A Schur complement for two bosons and an impurity on a square

The bonds ⟨ij⟩ are 1–2, 1–4, 2–3, 3–4. Two bosons hop with amplitude −t and an impurity with −t′. Two bosons on one site have energy U, and each boson on the impurity's site adds V. Enclose the lowest eigenvalue E₀ for
  (a) t = 3; t′ = 1; U = 8; V = −2
  (b) t = 1; t′ = 2; U = 2; V = 2

Bounds, including intermediate ones, are rounded outwards (lower ones down, upper ones up). Percentages come from the rounded numbers as printed.

(a) Let ψ depend on the particles' sites, in the order named. No off-diagonal element is positive, so by Perron–Frobenius some ground state is nonnegative and has every symmetry. Up to the site permutations (1 2 3 4) and (1 3), and exchanging the bosons, the amplitudes (with their weights) are ψ₁ on [1,1,1] (4), ψ₂ on [1,1,2] (8), ψ₃ on [1,1,3] (4), ψ₄ on [1,2,1] (16), ψ₅ on [1,2,3] (16), ψ₆ on [1,3,1] (8), ψ₇ on [1,3,2] (8). The weight w counts the configurations that share an amplitude. H is symmetric for the squared norm Σ wψ², and ⟨H⟩ = Σ wψ(Hψ)/Σ wψ². On the amplitudes, H acts as
  (Hψ)₁ = 4ψ₁ − 2ψ₂ − 12ψ₄
  (Hψ)₂ = −ψ₁ + 8ψ₂ − ψ₃ − 6ψ₄ − 6ψ₅
  (Hψ)₃ = −2ψ₂ + 8ψ₃ − 12ψ₅
  (Hψ)₄ = −3ψ₁ − 3ψ₂ − 3ψ₄ − ψ₅ − 3ψ₆ − 3ψ₇
  (Hψ)₅ = −3ψ₂ − 3ψ₃ − ψ₄ − ψ₅ − 3ψ₆ − 3ψ₇
  (Hψ)₆ = −6ψ₄ − 6ψ₅ − 2ψ₆ − 2ψ₇
  (Hψ)₇ = −6ψ₄ − 6ψ₅ − 2ψ₆

Single out ψ₄, which has the lowest diagonal entry. Call its index a, and write Hₐₖ for the coefficient of ψₖ in (Hψ)ₐ. The block Q of the other amplitudes has no positive off-diagonal element. So for any positive vector u, it exceeds the diagonal matrix of the ratios dₖ = (Qu)ₖ/uₖ by a sum of squares. Eliminating those amplitudes then proves H ≥ E, if E is below every dₖ and Σₖ HₐₖHₖₐ/(dₖ − E) ≤ Hₐₐ − E. With u = (1, …, 1) the ratios are 2, 0, −6, −13, −10, −8, and E = −14.35 passes:
  36/(2 + 14.35) + 18/(0 + 14.35) + 1/(−13 + 14.35) + 18/(−10 + 14.35) + 18/(−8 + 14.35) ≤ 11.1696 ≤ −3 + 14.35 = 11.35.

With u = (8, 7, 6, 9, 12, 11) the ratios are 9/4, −12/7, −37/3, −13, −25/3, −78/11, and E = −13.85 passes:
  36/(9/4 + 13.85) + 18/(−12/7 + 13.85) + 1/(−13 + 13.85) + 18/(−25/3 + 13.85) + 18/(−78/11 + 13.85) ≤ 10.8217 ≤ −3 + 13.85 = 10.85.

For an upper bound, ψ = (8, 6, 5, 11, 9, 12, 10) has Hψ = (−112, −85, −80, −150, −119, −164, −144) and ⟨H⟩ = (−3584 − 4080 − 1600 − 26400 − 17136 − 15744 − 11520)/(256 + 288 + 100 + 1936 + 1296 + 1152 + 800) ≤ −13.7378. Second-order perturbation theory, Hₐₐ − Σₖ HₐₖHₖₐ/(Hₖₖ − Hₐₐ), gives −3 − 36/7 − 18/11 − 1/2 − 18 − 6 ≈ −34.279, provably too low.

Hence −13.85 ≤ E₀ ≤ −13.7378, a gap of 0.96% of the trial energy's depth below the best unsymmetrized configuration (at −2). Numerically (uncertified) E₀ ≈ −13.7475, so the lower bound has 91% of the slack.

(b) Now
  (Hψ)₁ = 6ψ₁ − 4ψ₂ − 4ψ₄
  (Hψ)₂ = −2ψ₁ + 2ψ₂ − 2ψ₃ − 2ψ₄ − 2ψ₅
  (Hψ)₃ = −4ψ₂ + 2ψ₃ − 4ψ₅
  (Hψ)₄ = −ψ₁ − ψ₂ − 2ψ₅ − ψ₆ − ψ₇
  (Hψ)₅ = −ψ₂ − ψ₃ − 2ψ₄ − 2ψ₅ − ψ₆ − ψ₇
  (Hψ)₆ = −2ψ₄ − 2ψ₅ + 2ψ₆ − 4ψ₇
  (Hψ)₇ = −2ψ₄ − 2ψ₅ − 4ψ₆

Single out ψ₅. With u = (1, …, 1) the ratios are −2, −4, −2, −4, −4, −6, and E = −7.13 passes:
  2/(−4 + 7.13) + 4/(−2 + 7.13) + 4/(−4 + 7.13) + 2/(−4 + 7.13) + 2/(−6 + 7.13) ≤ 5.1056 ≤ −2 + 7.13 = 5.13.

With u = (4, 6, 7, 6, 7, 8) the ratios are −6, −11/3, −10/7, −25/6, −30/7, −5, and E = −6.81 passes:
  2/(−11/3 + 6.81) + 4/(−10/7 + 6.81) + 4/(−25/6 + 6.81) + 2/(−30/7 + 6.81) + 2/(−5 + 6.81) ≤ 4.7901 ≤ −2 + 6.81 = 4.81.

For an upper bound, ψ = (5, 7, 8, 8, 11, 9, 11) has Hψ = (−30, −50, −56, −54, −73, −64, −74) and ⟨H⟩ = (−600 − 2800 − 1792 − 6912 − 12848 − 4608 − 6512)/(100 + 392 + 256 + 1024 + 1936 + 648 + 968) = −9018/1331 ≤ −6.7753. Second-order perturbation theory gives −2 − 1/2 − 1 − 2 − 1/2 − 1 = −7, provably too low.

Hence −6.81 ≤ E₀ ≤ −6.7753, a gap of 0.51% of the trial energy's depth below the best unsymmetrized configuration (at 0). Numerically E₀ ≈ −6.7795, so the lower bound has 88% of the slack.